Testing a bound from the variance for a well with exponential walls

(a) A particle on the line has H = −d²/dx² + V with V = e^(−2x) + (1/4)e^(−x) + (1/2)e^(2x) (ħ²/2m = 1). E₀ is its lowest energy. Put y = e^(−x) > 0, so that y′ = −y and V = y² + y/4 + 1/(2y²). The state ψ = φ = y³ e^(−3y) has mean energy η and variance σ². Let C = η − σ²/5, which is Temple's formula with the gap above φ in the Morse problem whose lowest state is φ. Prove or refute the claim E₀ ≥ C.
(b) A particle on the line has H = −d²/dx² + V with V = e^(−2x) + (1/4)e^(−x) + 2e^(2x) (ħ²/2m = 1). Put y = e^(−x) > 0, so that y′ = −y and V = y² + y/4 + 2/y². The state ψ = φ = y⁴ e^(−3y) has mean energy η and variance σ². Let C = η − σ²/7, which is Temple's formula with the gap above φ in the Morse problem whose lowest state is φ. The rest is as in (a).
(c) A particle on the line has H = −d²/dx² + V with V = e^(−2x) + (1/4)e^(−x) + 9e^(2x) (ħ²/2m = 1). Put y = e^(−x) > 0, so that y′ = −y and V = y² + y/4 + 9/y². The state ψ = φ = y⁴ e^(−2y) has mean energy η and variance σ². Let C = η − σ²/7, which is Temple's formula with the gap above φ in the Morse problem whose lowest state is φ. The rest is as in (a).

Bounds are rounded outwards (lower ones down, upper ones up), energy variances are rounded up, and in the proof C is rounded towards E₀. Percentages come from the rounded numbers as printed.

(a) For ψ = φ = y³ e^(−3y), (H + 9)ψ = (−8y² + 85y/4 + 1/(2y²))φ. Averaging over the normalized φ², ⟨yⁿ⁺¹⟩/⟨yⁿ⟩ = (n + 6)/6, so ⟨1/y⁴⟩ = 54/5, ⟨1/y²⟩ = 9/5, ⟨1/y⟩ = 6/5, ⟨y⟩ = 1, ⟨y²⟩ = 7/6, ⟨y³⟩ = 14/9 and ⟨y⁴⟩ = 7/3. Then
  (ψ, (H + 9)ψ) = ⟨−8y² + 85y/4 + 1/(2y²)⟩ = −28/3 + 85/4 + 9/10 = 769/60
  ‖(H + 9)ψ‖² = ⟨64y⁴ − 340y³ + 7225y²/16 − 8 + 85/(4y) + 1/(4y⁴)⟩ = 448/3 − 4760/9 + 50575/96 − 8 + 51/2 + 27/10 = 241153/1440
so η = −9 + 769/60 = 229/60 and σ² = 241153/1440 − (769/60)² = 7681/2400. So C = 229/60 − (7681/2400)/5 = 38119/12000 < 3.177. Temple's inequality would need a proof that the rest of the spectrum lies above 229/60 + 5 = 529/60.

For real W(x), integrating ‖ψ′ + Wψ‖² by parts gives H = A†A + U, with A = d/dx + W and U = V + W′ − W². As A†A ≥ 0, E₀ ≥ inf U, and a number lies under U if the difference can be written with no negative term. With W = by + a/y, U = (1 − b²)y² + (1/4 − b)y − 2ab + a/y + (1/2 − a²)/y², and inf U is largest near a = 0.707 and b = −1.00. For W = 2/(3y) − y,
  W′ = y + 2/(3y) and W² = y² − 4/3 + 4/(9y²)
  U = 5y/4 + 4/3 + 2/(3y) + 1/(18y²)
  y²(U − 13/4) = 5y³/4 − 23y²/12 + 2y/3 + 1/18 = (y − 4/5)²(5y/4 + 1/12) + 1/450 ≥ 0
so E₀ ≥ 13/4 = 3.25. That exceeds C, so the claim is true here.

Upper bound. The mean energy of any trial state is at least E₀. Take ψ = φ = y^(5/2) e^(−5y/2), so that ψ′/φ = 5y/2 − 5/2. Averaging over the normalized φ², ⟨yⁿ⁺¹⟩/⟨yⁿ⟩ = (n + 5)/5, so ⟨1/y²⟩ = 25/12, ⟨y⟩ = 1 and ⟨y²⟩ = 6/5. Then
  kinetic = ⟨25y²/4 − 25y/2 + 25/4⟩ = 15/2 − 25/2 + 25/4 = 5/4
  potential = ⟨y² + y/4 + 1/(2y²)⟩ = 6/5 + 1/4 + 25/24 = 299/120
and E₀ ≤ 5/4 + 299/120 = 449/120 < 3.742.

So 3.250 ≤ E₀ ≤ 3.742, a gap of 25% of the zero-point energy (1.93). Numerically (uncertified) E₀ ≈ 3.5528. On the same scale the lower bound misses it by 16%, and the upper by 9.8%. C ≈ 3.1766 lies below the numerical E₀ by 19% of that scale. The next level is near 7.79, against η ≈ 3.82.

(b) For ψ = φ = y⁴ e^(−3y), (H + 16)ψ = (−8y² + 109y/4 + 2/y²)φ. Averaging over the normalized φ², ⟨yⁿ⁺¹⟩/⟨yⁿ⟩ = (n + 8)/6, so ⟨1/y⁴⟩ = 54/35, ⟨1/y²⟩ = 6/7, ⟨1/y⟩ = 6/7, ⟨y⟩ = 4/3, ⟨y²⟩ = 2, ⟨y³⟩ = 10/3 and ⟨y⁴⟩ = 55/9. Then
  (ψ, (H + 16)ψ) = ⟨−8y² + 109y/4 + 2/y²⟩ = −16 + 109/3 + 12/7 = 463/21
  ‖(H + 16)ψ‖² = ⟨64y⁴ − 436y³ + 11881y²/16 − 32 + 109/y + 4/y⁴⟩ = 3520/9 − 4360/3 + 11881/8 − 32 + 654/7 + 216/35 = 176581/360
so η = −16 + 463/21 = 127/21 and σ² = 176581/360 − (463/21)² < 4.41. Exactly, σ² = 25903/5880, so C = 127/21 − (25903/5880)/7 = 74339/13720 < 5.419. Temple's inequality would need a proof that the rest of the spectrum lies above 127/21 + 7 = 274/21.

With W = by + a/y, U = (1 − b²)y² + (1/4 − b)y − 2ab + a/y + (2 − a²)/y², and inf U is largest near a = 1.41 and b = −1.00. For W = 7/(5y) − y,
  W′ = y + 7/(5y) and W² = y² − 14/5 + 49/(25y²)
  U = 5y/4 + 14/5 + 7/(5y) + 1/(25y²)
  y²(U − 82/15) = 5y³/4 − 8y²/3 + 7y/5 + 1/25 = (5/4)y(y − 11/10)² + (1/12)(y − 27/40)² + 13/6400 ≥ 0
so E₀ ≥ 82/15 > 5.466. That exceeds C, so the claim is true here.

Upper bound. Take ψ = φ = y³ e^(−5y/2), so that ψ′/φ = 5y/2 − 3. Averaging over the normalized φ², ⟨yⁿ⁺¹⟩/⟨yⁿ⟩ = (n + 6)/5, so ⟨1/y²⟩ = 5/4, ⟨y⟩ = 6/5 and ⟨y²⟩ = 42/25. Then
  kinetic = ⟨25y²/4 − 15y + 9⟩ = 21/2 − 18 + 9 = 3/2
  potential = ⟨y² + y/4 + 2/y²⟩ = 42/25 + 3/10 + 5/2 = 112/25
and E₀ ≤ 3/2 + 112/25 = 299/50 = 5.98.

So 5.466 ≤ E₀ ≤ 5.980, a gap of 19% of the zero-point energy (2.64). Numerically (uncertified) E₀ ≈ 5.7579. On the same scale the lower bound misses it by 11%, and the upper by 8.4%. C ≈ 5.4183 lies below the numerical E₀ by 13% of that scale. The next level is near 11.4, against η ≈ 6.05.

(c) For ψ = φ = y⁴ e^(−2y), (H + 16)ψ = (−3y² + 73y/4 + 9/y²)φ. Averaging over the normalized φ², ⟨yⁿ⁺¹⟩/⟨yⁿ⟩ = (n + 8)/4, so ⟨1/y⁴⟩ = 32/105, ⟨1/y²⟩ = 8/21, ⟨1/y⟩ = 4/7, ⟨y⟩ = 2, ⟨y²⟩ = 9/2, ⟨y³⟩ = 45/4 and ⟨y⁴⟩ = 495/16. Then
  (ψ, (H + 16)ψ) = ⟨−3y² + 73y/4 + 9/y²⟩ = −27/2 + 73/2 + 24/7 = 185/7
  ‖(H + 16)ψ‖² = ⟨9y⁴ − 219y³/2 + 5329y²/16 − 54 + 657/(2y) + 81/y⁴⟩ = 4455/16 − 9855/8 + 47961/32 − 54 + 1314/7 + 864/35 = 112599/160
so η = −16 + 185/7 = 73/7 and σ² = 112599/160 − (185/7)² < 5.28. Exactly, σ² = 41351/7840, so C = 73/7 − (41351/7840)/7 < 9.68. Temple's inequality would need a proof that the rest of the spectrum lies above 73/7 + 7 = 122/7.

With W = by + a/y, U = (1 − b²)y² + (1/4 − b)y − 2ab + a/y + (9 − a²)/y², and inf U is largest near a = 3.00 and b = −1.00. For W = 3/y − y,
  W′ = y + 3/y and W² = y² − 6 + 9/y²
  U = 5y/4 + 6 + 3/y
  y(U − 306/31) = 5y²/4 − 120y/31 + 3 = (5/4)(y − 48/31)² + 3/961 ≥ 0
so E₀ ≥ 306/31 > 9.87. That exceeds C, so the claim is true here.

Upper bound. Take ψ = φ = y^(9/2) e^(−5y/2), so that ψ′/φ = 5y/2 − 9/2. Averaging over the normalized φ², ⟨yⁿ⁺¹⟩/⟨yⁿ⟩ = (n + 9)/5, so ⟨1/y²⟩ = 25/56, ⟨y⟩ = 9/5 and ⟨y²⟩ = 18/5. Then
  kinetic = ⟨25y²/4 − 45y/2 + 81/4⟩ = 45/2 − 81/2 + 81/4 = 9/4
  potential = ⟨y² + y/4 + 9/y²⟩ = 18/5 + 9/20 + 225/56 = 2259/280
and E₀ ≤ 9/4 + 2259/280 = 2889/280 < 10.32.

So 9.87 ≤ E₀ ≤ 10.32, a gap of 12% of the zero-point energy (3.73). Numerically (uncertified) E₀ ≈ 10.157. On the same scale the lower bound misses it by 7.7%, and the upper by 4.4%. C ≈ 9.675 lies below the numerical E₀ by 13% of that scale. The next level is near 18.0, against η ≈ 10.4.